Exactly solvable pieces for the spin-1/2 Heisenberg model on the doubly decorated simple cubic lattice, J = (1, 1)

Spins 1/2 sit on the infinite simple cubic lattice with two extra sites in a row on every bond. Its 3D cell has seven sites (A, B1 to B6), and B2(−1,0,0) is B2 shifted by (−1,0,0) cells. Each cell's nine bonds form two symmetry classes:
class 1, J₁ = 1: A–B1, A–B2, A–B3, A–B4, A–B5, A–B6 (making six-arm stars)
class 2, J₂ = 1: B1–B2(−1,0,0), B3–B5(0,0,1), B4–B6(0,−1,0) (making dimers)
H = Σ J Sᵢ·Sⱼ counts each bond once, with ħ = 1. Bound the ground-state energy per site, e.

Decimal bounds are rounded outwards (lower ones down, upper ones up). Gaps and percentages come from the printed numbers.

Let cₖ be the mean of ⟨S·S⟩ over class k. The classes have 6/7 and 3/7 bonds per site, so e = (6/7)c₁ + (3/7)c₂. An operator inequality on a small piece, averaged over its symmetry copies, constrains c₁ and c₂ in any state. Minimizing e under such constraints gives a lower bound. A piece's sites are numbered as listed, and a sum of spins shares its letter with its quantum number.

Single bonds allow −3/4 ≤ c₁, c₂ ≤ 1/4, so e ≥ −27/28, with the optimum c = (−3/4, −3/4).

Stars.
(a) On the two-arm star {B1, A, B2(−1,0,0)}, K = S₂+S₃ and T = S₁+K give S₁·K = (1/2)T(T+1) − (1/2)K(K+1) − 3/8, with minimum −1 at (K, T) = (1, 1/2) (next 0 at (0, 1/2), then 1/2 at (1, 3/2)). Its bonds 1–2 (class 1) and 1–3 (class 2) give c₁ + c₂ ≥ −1, which the last optimum's −3/2 violates.
(b) On the six-arm star {A, B1, B2, B3, B4, B5, B6}, K = S₂+…+S₇ and T = S₁+K give S₁·K = (1/2)T(T+1) − (1/2)K(K+1) − 3/8, with minimum −2 at (K, T) = (3, 5/2) (next −3/2 at (2, 3/2), then −1 at (1, 1/2)). Its six bonds of class 1 give 6c₁ ≥ −2, which the last optimum's −9/2 violates.
By (a) and (b), e = (3/7)(c₁ + c₂) + (1/14)(6c₁) ≥ −3/7 − 1/7 = −4/7, now at c = (−1/3, −2/3).

Trial states give upper bounds.
Put B1, B2, B3, B4, B5 and B6 down and A up, reversing with each step along the first, second or third axis. Then 6 of 6 and 3 of 3 bonds are antiparallel, so c = (−1/4, −1/4) and e ≤ −9/28 < −0.3214.
On each antiparallel bond, with i up and j down, now apply exp(−2iθ SˣᵢSʸⱼ), and write s = sin θ, u = cos θ. These gates commute, and a partner of spin S shortens a site's mean spin by u^(2S). Summing 2S over a site's partners gives m = 6 (A) and 2 (B1, B2, B3, B4, B5, B6). With g = uᵐ⁻¹, a gated bond's ⟨S·S⟩ is multiplied by gᵢgⱼ + s(gᵢ + gⱼ):
  c₁ = −(1/4)u⁶ − (1/4)su − (1/4)su⁵
  c₂ = −(1/4)u² − (1/2)su
At s = 0.34, c ≈ (−0.3154, −0.3810) and e ≤ −0.4336.
Or isolate the bonds {A, B5}, {B1, B2(−1,0,0)}, {B3, B5(0,0,1)}, {B4, B6(0,−1,0)}, {B4(0,0,1), B6(0,−1,1)}, {A(0,0,1), B3(0,0,1)} and {B1(0,0,1), B2(−1,0,1)}, repeated by (1,0,0), (0,1,1) and (0,1,−1). Rotation-averaged ground states make all other bonds vanish. So e ≤ (−7 × 3/4)/14 = −3/8 = −0.375.

Each row keeps the pieces above it, except in the last column. Gaps run from the exact fractions above to the −0.4336 of the gated state, relative to its magnitude.
pieces added | inequalities kept for these pieces (the strongest for each left side) | e ≥ | gap | e ≥ from these and single bonds
single bonds | 4 | −0.9643 | 122% | −0.9643
stars | 2 | −0.5715 | 32% | −0.5715

So −0.5715 ≤ e ≤ −0.4336. The gated state leaves slack 0.3036 in (a) and 0.1076 in (b). Multiplied by 3/7 and 1/14, that is 94% and 6% of the gap of 0.1379. With e ≤ −0.4336, the inequalities above force −0.334 ≤ c₁ ≤ −0.130; c₂ ≤ −0.345. Separable pairs have c₂ ≥ −1/4, so there are entangled bonds in class 2.